Eight impenetrable particles of unequal masses

Point particles of masses 2, 3, 1, 1, 1, 3, 2 and 3 keep that order in a hard box of length 1. H = −Σ(1/mᵢ)∂ᵢ², and ψ vanishes at every contact, so this is a billiard in an 8-simplex. Bound its ground energy E, in units of π².

Bounds are rounded outwards (lower ones down, upper ones up). Percentages come from the printed bounds.

Equal masses m are free fermions with E = 204/m, and adding mass lowers E, so 68 ≤ E ≤ 204.

Let s₀, …, s₈ be the gaps. Their product φ is positive, and its local energy Hφ/φ, whose minimum is a lower bound (Barta), is 1/(s₀s₁) + 2/(3s₁s₂) + 2/(s₂s₃) + 2/(s₃s₄) + 2/(s₄s₅) + 2/(3s₅s₆) + 1/(s₆s₇) + 2/(3s₇s₈). Apply AM–GM with the weights (8, 3, 8, 6, 8, 4, 6, 6)/49. The resulting monomial is least at s = (8, 11, 11, 14, 14, 12, 10, 12, 6)/98, so π²E ≥ 8×49³/(6¹²·8²⁴·9³·10¹⁰·11²²·12³⁴·14²⁸·16⁸·18⁶)^(1/49), or E ≥ 72.83.

Dropping the kinetic energy of every (k + 1)-th particle turns it into a wall that may stand anywhere. A block between walls costs e/length², and by Hölder the blocks together cost at least (Σ∛e)³. Unequal blocks are triangles and tetrahedra, certified by finite elements. Their e and all cube roots are rounded down.

k | frozen particles | blocks' masses and e | cost
1 | 1, 3, 5, 7 | (3) 1/3; (1) 1; (3) 1/3; (3) 1/3 | (0.693 + 1 + 0.693 + 0.693)³ ≥ 29.18
1 | 2, 4, 6, 8 | (2) 1/2; (1) 1; (1) 1; (2) 1/2 | (0.793 + 1 + 1 + 0.793)³ ≥ 46.11
2 | 1, 4, 7 | (3, 1) 3.111; (1, 3) 3.111; (3) 1/3 | (1.459 + 1.459 + 0.693)³ ≥ 47.08
2 | 2, 5, 8 | (2) 1/2; (1, 1) 5; (3, 2) 2.062 | (0.793 + 1.709 + 1.272)³ ≥ 53.75
2 | 3, 6 | (2, 3) 2.062; (1, 1) 5; (2, 3) 2.062 | (1.272 + 1.709 + 1.272)³ ≥ 76.92
3 | 1, 5 | (3, 1, 1) 10.12; (3, 2, 3) 5.325 | (2.163 + 1.746)³ ≥ 59.73
3 | 2, 6 | (2) 1/2; (1, 1, 1) 14; (2, 3) 2.062 | (0.793 + 2.410 + 1.272)³ ≥ 89.61
3 | 3, 7 | (2, 3) 2.062; (1, 1, 3) 10.12; (3) 1/3 | (1.272 + 2.163 + 0.693)³ ≥ 70.34
3 | 4, 8 | (2, 3, 1) 8.346; (1, 3, 2) 8.346 | (2.028 + 2.028)³ ≥ 66.72

Each particle moves in k of its k + 1 rows, so E ≥ 29.18 + 46.11 ≥ 75.29, E ≥ (47.08 + 53.75 + 76.92)/2 ≥ 88.87 and E ≥ (59.73 + 89.61 + 70.34 + 66.72)/3 ≥ 95.46. From above, try Πsᵃ, with a power a for each gap.

gap | adjacent Σ1/m | a | Σ(1/m)/(2a − 1) | mean s
s₀ | 1/2 | 5/4 | 1/3 | 3.5/34 = 0.103
s₁ | 1/2 + 1/3 = 5/6 | 5/4 | 5/9 | 3.5/34 = 0.103
s₂ | 1/3 + 1 = 4/3 | 3/2 | 2/3 | 4/34 = 0.118
s₃ | 1 + 1 = 2 | 7/4 | 4/5 | 4.5/34 = 0.132
s₄ | 1 + 1 = 2 | 7/4 | 4/5 | 4.5/34 = 0.132
s₅ | 1 + 1/3 = 4/3 | 3/2 | 2/3 | 4/34 = 0.118
s₆ | 1/3 + 1/2 = 5/6 | 5/4 | 5/9 | 3.5/34 = 0.103
s₇ | 1/2 + 1/3 = 5/6 | 5/4 | 5/9 | 3.5/34 = 0.103
s₈ | 1/3 | 1 | 1/3 | 3/34 = 0.088

With Σ(2a + 1) = 34 and the fourth column's sum, Dirichlet's integral gives π²E ≤ 33×32×(79/15)/4. A polynomial factor improves on it:

degree | terms | E ≤ | excess over 95.46 | time
0 | 1 | 140.9 | 48% | 4 ms
1 | 9 | 138.6 | 45% | 5 ms
2 | 45 | 128.8 | 35% | 10 ms
3 | 165 | 125.4 | 31% | 40 ms

So 95.46 ≤ E ≤ 125.4, where the lower bound is that of k = 3. The last trial state has the mean gaps (0.088, 0.103, 0.122, 0.140, 0.141, 0.122, 0.103, 0.103, 0.078).